A moment hierarchy for spins 1 on a polyhedron of 12 triangles and 12 quadrilaterals

All 20 sites have spin s = 1. H = Σ J Sᵢ·Sⱼ over 42 bonds:
J = 1 on the path 1–2–…–20, 1–5, 1–8, 2–4, 2–10, 3–10, 3–14, 4–6, 4–15, 5–7, 6–20, 7–9, 7–19, 8–10, 9–12, 11–13, 11–14, 12–18, 12–19, 13–17, 14–16, 15–20, 16–20, 18–20
It has 3.5×10⁹ states and 12 site symmetries. Enclose its ground-state energy E₀.

Bounds are rounded outwards (lower ones down, upper ones up). Gaps and percentages come from the printed bounds.

Luttinger–Tisza. As a matrix, J + diag(μ) ⪰ 0 for μ = 3 on {1,17}, 2 on {2,3,5,6,8,9,11,13,15,16,18,19} and 5 on {4,7,10,12,14,20}. Then H + ½Σ μSᵢ² is a sum of squares, and E₀ ≥ −½Σ μ s(s+1) = −½(2×3×2 + 12×2×2 + 6×5×2) ≥ −60.000. With s² instead, unentangled states have ⟨H⟩ ≥ −30.000.

Or split H into solvable pieces and their symmetry images, and add up the minima. S(A) sums the spins on the sites A:
  S₁·S(2,5,8) ≥ −1×(3 + 1) = −4; likewise S₁₇·S(13,16,18)
  0.5 S₄·S(2,6,15) ≥ −0.5×1×(3 + 1) = −2 [12 images]
  0.25 S(2,3,4)² ≥ 0 [12 images]
Pairs in several pieces get their full J: 2×0.5 = 1 on 2–3, 2–4, 3–4, 3–14 (and pairs equivalent by symmetry). Subtract the squares' s(s+1) terms, 9×2 = 18. So E₀ ≥ −2×4 − 12×2 − 18 = −50. Luttinger–Tisza's optimum would make S₁·S(2,5,8) ≈ −6.0, below its minimum.

Singlets on 1–5, 2–3, 4–15, 6–20, 7–19, 8–9, 10–11, 12–18, 13–17, 14–16 give E₀ ≤ −10×2 = −20.

Matrix-product states of spin 4 keeping 10, 30, 100 and 300 multiplets (21 s) certify E₀ ≤ −36.407, −36.950, −37.064 and −37.071. From below, minimize ⟨H⟩ over moments that obey ⟨O†O⟩ ≥ 0 for O in a growing span of operators, and two commutator conditions that any ground state meets. Quadratics are Sᵢ·Sⱼ, Sᵢ×Sⱼ and the symmetric traceless tensors SᵢᵃSⱼᵇ (also with i = j). Gaps are relative to the best trial energy, −37.071:
  the identity and the 20 spins, which is Luttinger–Tisza with the best μ (28 moments, <0.1 s): E₀ ≥ −60.000, gap 62%
  + quadratics on the 42 bonds (351 moments, 0.3 s): E₀ ≥ −38.997, gap 5.2%
  + quadratics on 114 pairs within distance 2 (1360 moments, 3 s): E₀ ≥ −37.800, gap 2.0%
  + quadratics on all 190 pairs (1757 moments, 10 s): E₀ ≥ −37.592, gap 1.4%
  + ⟨[H, Sᵢ·Sⱼ×Sₖ]⟩ = 0 (1757 moments, 10 s): E₀ ≥ −37.571, gap 1.3%
  + ⟨[O†, [H, O]]⟩ ≥ 0 (1757 moments, 30 s): E₀ ≥ −37.522, gap 1.2%
So −1.8761 ≤ E₀/20 ≤ −1.8535. Entanglement gains at least −30 + 37.071 = 7.071, and the enclosure's width, 0.451, is 6.4% of that.

The quadratics gain 22.408 in reaching −37.592. That bound falls to −39.515 (9% of the gain lost) without Sᵢ·Sⱼ, falls to −46.429 (39% of the gain lost) without Sᵢ×Sⱼ and falls to −37.595 (under 1% of the gain lost) without the tensors.

Uncertified mean ⟨Sᵢ·Sⱼ⟩ in the last relaxation (trial state in brackets), for 67 of the 190 pairs:
  distance 1: −1.303 (−1.314) on 6 pairs like 1–2, 0.302 (0.850) on 6 pairs like 2–3, −1.007 (−1.127) on 12 pairs like 2–4, −1.007 (−1.129) on 12 pairs like 3–4, −1.225 (−1.203) on 6 pairs like 3–14
  distance 2: −0.330 (−0.649) on 6 pairs like 1–3, 0.745 (0.815) on 6 pairs like 1–4
  distance 3: −0.635 (−0.721) on 6 pairs like 1–11
  distance 4: 0.025 (−0.543) on 6 pairs like 1–13
  distance 5: −0.021 (0.434) on 1–17
The pieces' gap of 35% arises as the trial state's unrounded correlations give S₁·S(2,5,8) ≈ −3.94 against −4, 0.5 S₄·S(2,6,15) ≈ −1.73 against −2 and 0.25 S(2,3,4)² ≈ 0.80 against 0.

With ⟨H⟩ at most the trial energy, quadratics and commutators certify that in any ground state ⟨Sᵢ·Sⱼ⟩, averaged over the 6 pairs like 2–3, is in [−0.362, 0.901], which leaves its sign open. Likewise 1.8 ≤ S(S+1) ≤ 21.8, so the total spin is between 1 and 4.